Six protons and nine neutrons in the 0g9/2 shell with J = 0 and J = 9 pairing: bounds on the lowest I = 21/2, T = 3/2 level

Six protons and nine neutrons occupy one j = 9/2 orbit, a finite basis of 20 states, as in the simplest model of ⁹⁵Pd on a ⁸⁰Zr core. In MeV,
H = −n₀ − 0.5 n₉,
where n_J counts the pairs of angular momentum J = 0, …, 9 (isospin 1 for even J, 0 for odd). Bound E, the lowest of the eight levels with total spin I = 21/2 and isospin T = 3/2.

Bounds are rounded outwards (lower ones down, upper ones up), and the certificate's collected terms down. Gaps and percentages come from the printed numbers.

⟨H⟩ depends only on the mean n_J ≥ 0, so minimizing it under any conditions that every state obeys bounds E from below. There are 15·14/2 = 105 pairs, so E ≥ 105·(−1) = −105. Written as a sum over pairs, T² fixes Y = n₀ + n₂ + n₄ + n₆ + n₈ at T(T + 1)/2 + 3·15·13/8 = 75. Likewise I² fixes X = 2 n₁ + 6 n₂ + 12 n₃ + 20 n₄ + 30 n₅ + 42 n₆ + 56 n₇ + 72 n₈ + 90 n₉ at I(I + 1) + 15·13·j(j + 1) = 483/4 + 19305/4 = 4947. These sum rules give −58.80, at n₀ ≈ 43.79, n₈ = 749/24 and n₉ = 30.

The square of the rank-k multipole operator (k = 2, …, 9) can't be negative. Recoupled into pairs, it is G_k = 15 + 2 Σ R_k(J) n_J ≥ 0, with R_k(J) = −10(−1)^J{9/2 9/2 J; 9/2 9/2 k} (a 6j symbol). The isovector one (k ≥ 1) is G′_k = 45 + 2 (Σ_(J even) − 3 Σ_(J odd)) R_k(J) n_J ≥ 0. The five holes form pairs too. In a channel of w = 2J + 1 (singlet) or 3(2J + 1) (triplet) states, reordering the operators counts h_J = n_J + w(1 − 2·15/20) ≥ 0 of them, so n₀ ≥ 3/2, n₁ ≥ 3/2, n₂ ≥ 15/2, n₃ ≥ 7/2, n₄ ≥ 27/2, n₅ ≥ 11/2, n₆ ≥ 39/2, n₇ ≥ 15/2, n₈ ≥ 51/2 and n₉ ≥ 19/2. The SO(5) quasi-spin Casimir gives n₀ = [(15 − v)(11 − v)/4 + t(t + 1) − 15/4]/10 at seniority v and reduced isospin t. State counting allows (v, t) = (3, 3/2), (3, 1/2) and (5, 3/2), with n₀ = 12/5, 21/10 and 3/2, so n₀ ≤ 12/5.

Of these 28 inequalities the minimum violates 17. Each step imposes the violated one that raises the bound most. Only the closest runners-up are named, and bounds come from the unrounded minima.
1. Imposing n₀ ≤ 12/5 gives E ≥ −17.40, at n₀ = 12/5, n₄ ≈ 36.46, n₆ = 795/22 and n₉ = 30. In its place, G₅ (which was −85) would give −27.01, G₉ (which was −73) would give −28.16 and G′₃ (which was −126) would give −30.08.
2. G′₁ = 45 − (198 n₀ − 570 n₁ + 174 n₂ − 450 n₃ + 118 n₄ − 234 n₅ + 30 n₆ + 78 n₇ − 90 n₈ + 486 n₉)/99 is −161 there. Imposing G′₁ ≥ 0 gives E ≥ −11.73, at n₀ = 12/5, n₁ ≈ 11.35, n₂ ≈ 30.02, n₈ ≈ 42.58 and n₉ ≈ 18.65. In its place, n₇ ≥ 15/2 would give −13.65, n₅ ≥ 11/2 would give −14.65 and n₃ ≥ 7/2 would give −15.65.
3. Imposing n₇ ≥ 15/2 gives E ≥ −9.43, at n₀ = 12/5, n₁ ≈ 8.46, n₂ ≈ 30.02, n₇ = 15/2, n₈ ≈ 42.58 and n₉ ≈ 14.04. In its place, G′₂ (which was −47) would give −10.73.
4. Imposing n₅ ≥ 11/2 gives E ≥ −8.55, at n₀ = 12/5, n₁ ≈ 4.71, n₂ ≈ 30.02, n₅ = 11/2, n₇ = 15/2, n₈ ≈ 42.58 and n₉ ≈ 12.29. In its place, n₃ ≥ 7/2 would give −9.23.
5. Imposing n₃ ≥ 7/2 gives E ≥ −8.35, at n₀ = 12/5, n₁ ≈ 1.60, n₂ ≈ 30.02, n₃ = 7/2, n₅ = 11/2, n₇ = 15/2, n₈ ≈ 42.58 and n₉ ≈ 11.90. In its place, n₄ ≥ 27/2 would give no gain.
6. Imposing n₄ ≥ 27/2 gains nothing, but moves the minimum to n₀ = 12/5, n₁ ≈ 1.60, n₂ ≈ 19.38, n₃ = 7/2, n₄ = 27/2, n₅ = 11/2, n₇ = 15/2, n₈ ≈ 39.72 and n₉ ≈ 11.90.
7. Imposing n₆ ≥ 39/2 gains nothing, but moves the minimum to n₀ = 12/5, n₁ ≈ 1.60, n₂ ≈ 10.52, n₃ = 7/2, n₄ = 27/2, n₅ = 11/2, n₆ = 39/2, n₇ = 15/2, n₈ ≈ 29.08 and n₉ ≈ 11.90.
8. G₃ = 15 − (6006 n₀ + 4550 n₁ + 2093 n₂ − 555 n₃ − 2429 n₄ − 2709 n₅ − 1120 n₆ + 1568 n₇ + 2940 n₈ − 1764 n₉)/3003 is −1.2 there. Imposing G₃ ≥ 0 gains nothing, but moves the minimum to n₀ = 12/5, n₁ ≈ 1.60, n₂ ≈ 9.93, n₃ = 7/2, n₄ ≈ 14.24, n₅ = 11/2, n₆ = 39/2, n₇ = 15/2, n₈ ≈ 28.93 and n₉ ≈ 11.90.
Now all 28 hold, and n₄ ≥ 27/2 is no longer tight. For a certificate, subtract the conditions with rounded multipliers, collect terms, and give all 105 pairs the lowest coefficient:
H ≥ H − (12/5 − n₀) − 0.03516 G′₁ − 0.3068 h₇ − 0.1591 h₅ − 0.05682 h₃ − 0.2699 (Y − 75) + 0.00142 (X − 4947)
≥ 12.61048 − 0.19958 n₀ − 0.19960 n₁ − 0.19959 n₂ − 0.19960 n₃ − 0.19960 n₄ − 0.19961 n₅ − 0.19961 n₆ − 0.19958 n₇ − 0.19963 n₈ − 0.19960 n₉
≥ 12.61048 − 105·0.19963 ≥ −8.36. The unrounded certificate, which isn't printed, proves the stronger −8.35.
Leaving out one group at a time, the linear program falls to −9.48 without seniority, to −8.97 without the hole pairs and to −8.40 without the G′_k, and can spare the even-rank G_k or the odd-rank G_k.

Trial states in this sector bound E from above. One of greatest G₂, with n_J ≈ 1.87, 1.87, 8.95, 3.62, 14.78, 5.52, 20.58, 7.77, 28.82, 11.22, gives E ≤ −7.47. The best I = 21/2, T = 3/2 vector in 27 determinants (30 ms), with n_J ≈ 2.32, 1.89, 8.20, 3.58, 14.50, 5.67, 21.11, 7.99, 28.87, 10.87, gives E ≤ −7.76. The best vector's excess of 0.60 MeV over −8.36 comes from the certificate's terms (multiplier times value in the unrounded state), led by 0.03516·9.40 for G′₁ (55%), 0.3068·0.487 for h₇ (25%), 1·0.0755 for (12/5 − n₀) (13%) and 0.1591·0.171 for h₅ (5%).

For O of the form a†a†a† (T1) or a†a†a (T2), the three-body terms of O†O + OO† ≥ 0 cancel, which leaves 49 matrix conditions on the n_J, of size ≤ 10. Another minimum of the linear program violates nine, above all T2 at rank 7/2 and isospin 1/2. With all 49, a minimum (uncertified) has n_J ≈ 2.40, 1.81, 8.50, 3.50, 15.31, 5.50, 20.19, 7.50, 28.60, 11.69.
conditions | E ≥ | gap | time
sum rules | −58.80 | 5609% | <1 ms
linear program | −8.35 | 65% | 5 ms
+ T1 | −8.35 | 65% | 30 ms
+ T2 | −8.25 | 54% | 0.1 s
Gaps to the upper bound are shares of the 0.91 MeV of binding below −6.85, the mean energy of all T = 3/2 states. So −8.25 ≤ E ≤ −7.76 MeV, with the lower bound from the T2 row, whose own certificate isn't printed.

Nearby spins have these numbers of levels, two lower bounds and upper bound.
I | levels | linear program | + T1, T2 | E ≤
13/2 | 13 | −8.25 | −8.13 | −7.62
15/2 | 12 | −8.27 | −8.16 | −7.68
17/2 | 11 | −8.30 | −8.19 | −7.71
19/2 | 9 | −8.02 | −7.92 | −7.51
21/2 | 8 | −8.35 | −8.25 | −7.76
23/2 | 6 | −8.09 | −7.99 | −7.49
25/2 | 4 | −8.10 | −8.02 | −7.67
27/2 | 3 | −7.50 | −7.45 | −7.11
A further trial vector, of unrestricted spin, puts the lowest T = 3/2 level at or below −8.44. Run on all 17 possible spins, listed or not, the linear program proves that it has I = 9/2, the least bound among the rest being −8.35 at I = 21/2.